The 3dπ level of CH⁶⁺ at R = 4 bohr

An electron in ℝ³ has H = −½Δ − 6/r_A − 1/r_B in atomic units, with A and B fixed 4 apart. In ξ = (r_A+r_B)/4 and η = (r_B−r_A)/4, 3dπ has axial angular momentum m = 1, no node in ξ and one node in η. We enclose the 3dπ eigenvalue E.

Bounds are rounded outwards (lower ones down, upper ones up). Gaps and percentages come from the printed numbers, unless stated otherwise.

At R = 0 the level is the 3d state of charge 7, at −49/18. 2pπ and 3dπ never cross, so at large R they end at −9/2 (n = 2 on A) and −2 (n = 3 on A), 3dπ with parabolic numbers n₁ = 0, n₂ = 1. The multipole series −2 − 1/R − 3/(4R²) + 1/(4R³) estimates −2.2930, without proof.

With E = −(1/8)p², 2r_Ar_B(H−E) splits into
X = −∂(ξ²−1)∂ + 1/(ξ²−1) + p²(ξ²−1) − 28ξ on ξ > 1 and Y = −∂(1−η²)∂ + 1/(1−η²) + p²(1−η²) − 20η on |η| < 1.
Let α be X's lowest eigenvalue, and β Y's second. Both grow with p, and they cancel at the p of 3dπ. So any p and λ with α ≥ λ ≥ −β prove E ≥ −(1/8)p², and the reverse inequalities prove the reverse.

For a lower bound take p = 4.3 and λ = −15.8, and put ν = 28/2p = 140/43 and x = 8.6(ξ−1). Expand in Laguerre functions, f = √x e^(−x/2) Σ cₖLₖ⁽¹⁾(x), whose squared norms go as the binomials C(k+1,1). X is the diagonal 17.2(k+1) − ν(ν−1) − 28, plus D†D with D = x d/dx + x/2 − 97/43, minus 4.3/(x+17.2). D†D is a sum of squares that link neighbouring k. The last term is −1/4 plus more squares, since f²x/(x+17.2) is the minimum of (f−d)² + xd²/17.2 over a second series d with coefficients dₖ. Dropping the squares that reach k ≥ 2 can only lower X + 15.8. It leaves a diagonal tail ≥ 31.8 and this form, exact in the proof and rounded here:
−2.595c₀² + 29.21c₁² + (1.756c₀ + 2c₁)² + 0.25(c₀ − d₀)² + 0.5(c₁ − d₁)² + 0.02907(d₀ − d₁)².
Gaussian elimination, here and below on the exact form, gives the pivots 0.279 (d₀), 0.514 (c₀), 0.525 (d₁), 9.54 (c₁). Each negative one counts an eigenvalue under λ, and with no negative pivot, α ≥ −15.8.

On series Σ (2l+1)uₗPₗ⁽¹⁾(η) of associated Legendre functions, Y − 15.8 has the form Σ C(l+1,2)[(2l+1)(l²+l−35.8)uₗ² + 20(l+2)(uₗ−uₗ₊₁)² + 18.49(l+2)(l+3)(uₗ−uₗ₊₂)²/(2l+3)]. Dropping the squares that reach l ≥ 10 leaves a tail ≥ 74.2 and this symmetric 9×9 band matrix:
l | diagonal | to l+1 | to l+2 | pivot
1 | 2.976 | −60 | −44.38 | 2.98
2 | 11.49 | −240 | −158.5 | −1198
3 | 254.6 | −600 | −369.8 | 667
4 | 1242 | −1200 | −706.0 | 960
5 | 3908 | −2100 | −1195 | 1515
6 | 9722 | −3360 | −1864 | 2588
7 | 20820 | −5040 | −2741 | 6626
8 | 36258 | −7200 | – | 21983
9 | 56282 | – | – | 49614
With one negative pivot, β ≥ 15.8 and E ≥ −(1/8)(4.3)² ≥ −2.312.

For an upper bound keep every square, but set the coefficients with k ≥ 2 or l ≥ 10 to zero, which can only raise α and β. At p = 4.27, λ = −15.8 and ν = 200/61, X + 15.8 gives
−2.841c₀² + 28.48c₁² + (1.779c₀ + 2c₁)² + 2(0.7787c₁)² + 0.25(c₀ − d₀)² + 0.5(c₁ − d₁)² + 0.02927(d₀ − d₁)² + 0.08782d₁²,
which is about −1.5 at (d₀, c₀, d₁, c₁) = (8, 9, 0, −1), so α < −15.8. Y − 15.8 gives Σ C(l+1,2)[(2l+1)(l²+l−35.8)uₗ² + 20(l+2)(uₗ−uₗ₊₁)² + 18.2329(l+2)(l+3)(uₗ−uₗ₊₂)²/(2l+3)]:
l | diagonal | to l+1 | to l+2 | pivot
1 | 2.359 | −60 | −43.76 | 2.36
2 | 9.282 | −240 | −156.3 | −1517
3 | 248.8 | −600 | −364.7 | 644
4 | 1230 | −1200 | −696.2 | 917
5 | 3886 | −2100 | −1178 | 1352
6 | 9687 | −3360 | −1838 | 1545
7 | 20765 | −5040 | −2703 | −4791
8 | 40032 | −7200 | – | 69753
9 | 71301 | – | – | 72825
With 2 negative pivots, β < 15.8 and E < −2.279.

Keeping N Laguerre and L Legendre terms, and tuning p, gives these bounds on E. The spreads are the distances between the two bounds on α, and on β, at the true p.
N | L | α spread | β spread | lower | upper | gap/(−E) | time
0 | 0 | – | – | −14.3 | none | – | 6 ms
2 | 3 | 0.01 | 23 | −6.92 | −1.78 | 225% | 8 ms
2 | 5 | 0.01 | 6 | −2.83 | −2.19 | 28% | 9 ms
2 | 7 | 0.01 | 0.5 | −2.336 | −2.285 | 2.2% | 8 ms
2 | 9 | 0.01 | 0.006 | −2.2911 | −2.2892 | 0.083% | 7 ms
3 | 11 | 3×10⁻⁶ | 3×10⁻⁵ | −2.2895232 | −2.2895202 | 0.00013% | 9 ms
3 | 13 | 3×10⁻⁶ | 5×10⁻⁸ | −2.28952068 | −2.28952040 | 1.2×10⁻⁵% | 8 ms
4 | 13 | 1×10⁻⁸ | 5×10⁻⁸ | −2.2895204592 | −2.2895204529 | 2.8×10⁻⁷% | 9 ms
The first row, with no squares, solves 4p + 14/p − 196/p² = 42.25. With long cuts but one whole group of squares omitted, the bound is −5.68 without p²(1−η²) (148% too low), −5.38 without 20(1−η) (135% too low), −2.52 without D†D (10% too low) and −2.2923 without the differences of the dₖ (0.12% too low). The estimate −2.2930 was 0.15% too low.

Uncertified, the eigenfunctions of X and Y for 3dπ have ⟨ξ⟩ = 1.287, ⟨ξ²⟩ = 1.696, ⟨η⟩ = 0.494 and ⟨η²⟩ = 0.350. So ⟨1/r_A⟩ = (1/2)(1.287 + 0.494)/(1.696 − 0.350) = 0.662, ⟨1/r_B⟩ = (1/2)(1.287 − 0.494)/(1.696 − 0.350) = 0.295. Their unrounded values give ⟨−½Δ⟩ = 1.97 and, by the virial theorem, dE/dR = 0.079.

Going through the united atom's n = 3 shell, cuts that reach a gap of 0.01% before rounding give:
level | ξ, η nodes | p | N | L | E
3sσ | 2, 0 | 4.2 | 4 | 9 | [−2.1811, −2.1809]
3pσ | 1, 1 | 4.2 | 4 | 10 | [−2.2379, −2.2377]
3pπ | 1, 0 | 4.2 | 3 | 9 | [−2.2045, −2.2044]
3dσ | 0, 2 | 4.4 | 3 | 11 | [−2.4180, −2.4178]
3dπ | 0, 1 | 4.3 | 3 | 10 | [−2.2896, −2.2895]
3dδ | 0, 0 | 4.2 | 2 | 9 | [−2.2369, −2.2367]
This proves 3dσ < 3dπ < 3pσ < 3dδ < 3pπ < 3sσ.